Quantum Max Cut on a triangulated polyhedron with 9 vertices, with weights

On 9 qubits, hᵢⱼ = (1 − SWAPᵢⱼ)/2 projects on a singlet. Bound the top eigenvalue λ of Σ w hᵢⱼ over the 21 edges:
w = 2 on 1–2, 2–5, 2–8, 4–5, 5–8, 7–8
w = 1 on 1–3, 1–9, 2–3, 2–9, 3–4, 3–5, 3–6, 3–9, 4–6, 5–6, 6–7, 6–8, 6–9, 7–9, 8–9

Bounds are rounded outwards (lower ones down, upper ones up). Percentages come from the printed bounds, and the share of λ that the matching achieves is rounded down.

Any state's score bounds λ from below. A maximum cut, {1,5,6,8,9} | {2,3,4,7}, misses 1–9, 2–3, 3–4, 5–6, 5–8, 6–8, 6–9, 8–9, and scores 18/2 as a product state. Singlets on the matching 1–2, 3–6, 4–5, 7–8 leave 1/4 on the other edges, and score 7 + 20/4 = 12.

From above, a star of d edges has Σh ≤ (d+1)/2, so the positive parts of 2⟨h⟩ − 1 form a fractional matching. Its dual, yᵢ + yⱼ ≥ w with y = 3/2 on {2,4,8} and 1/2 on {1,3,5,6,7,9}, gives λ ≤ (27 + 7.5)/2 = 17.25.

Squares of Hermitian operators are nonnegative, and expand by h² = h and {hᵢⱼ, hᵢₖ} = (hᵢⱼ + hᵢₖ − hⱼₖ)/2. Images are under the 6 symmetries generated by (3 9)(4 7)(5 8) and (1 4)(2 5)(6 9).
  (3 − 2(h₁₂ + h₁₃ + h₂₃))² = 9 − 6(h₁₂ + h₁₃ + h₂₃), weight 1, 6 images
  (3 − 2(h₂₅ + h₂₈ + h₅₈))² = 9 − 6(h₂₅ + h₂₈ + h₅₈), weight 2
  (3 − 2(h₃₆ + h₃₉ + h₆₉))² = 9 − 6(h₃₆ + h₃₉ + h₆₉), weight 1
The weighted sum is ≥ 0, with constant 6×9 + 2×9 + 9 = 81. Each coefficient of −h should reach 6w:
  1–2, 4–5, 7–8: 2×6 = 12
  1–3, 1–9, 3–4, 4–6, 6–7, 7–9: 6
  2–3, 2–9, 3–5, 5–6, 6–8, 8–9: 6
  2–5, 2–8, 5–8: 2×6 = 12
  3–6, 3–9, 6–9: 6
So λ ≤ 81/6 = 13.5.

Diagonalization certifies 12.54675 ≤ λ ≤ 12.54676. Measured from the lower end, the stars are 37% off and these squares 7.6%. At level k of a hierarchy, a semidefinite program finds the best sum of squares of degree-k polynomials in Paulis or swaps:
  Pauli level 1 (9 moments): λ ≤ 15.1876, 21% off
  swap level 1 (81 moments): λ ≤ 13.1047, 4.4% off
  Pauli level 2 (81 moments): λ ≤ 12.9070, 2.9% off
  swap level 1 plus products of two edges (315 moments, 0.8 s): λ ≤ 12.54676, <0.001% off

Uncertified ⟨h⟩ at swap level 1 (in brackets, one of several top eigenstates, symmetrized), for one edge of each symmetry class: 0.78 (0.91) on 1–2, 0.43 (0.29) on 1–3, 0.25 (0.24) on 2–3, 0.48 (0.41) on 2–5, 0.49 (0.50) on 3–6. The relaxation puts 12.339 on the 36 pairs within {1…9}, where a total spin ≥ 1/2 allows (9 − 1)(9 + 3)/8 = 12. That constraint alone gives 12.8446, closing 47% of the gap.

Total spin 9/2 scores 0. For each lower total spin S, the top eigenvalue, and its bound from swap level 1 with ⟨hS²⟩ = S(S+1)⟨h⟩ imposed:
  S = 7/2, irrep [8,1], dimension 9 − 1 = 8: x/2 ≈ 5.366, where x² − 18x + 78 = 0; bound 5.389
  S = 5/2, irrep [7,2], dimension 36 − 9 = 27: 8.643; bound 8.992
  S = 3/2, irrep [6,3], dimension 84 − 36 = 48: 11.071; bound 11.453
  S = 1/2, irrep [5,4], dimension 126 − 84 = 42: 12.547; bound 12.845
Only S = 1/2 has a bound reaching λ.

By the printed squares alone, the matching achieves 12/13.5 ≥ 88.8% of λ.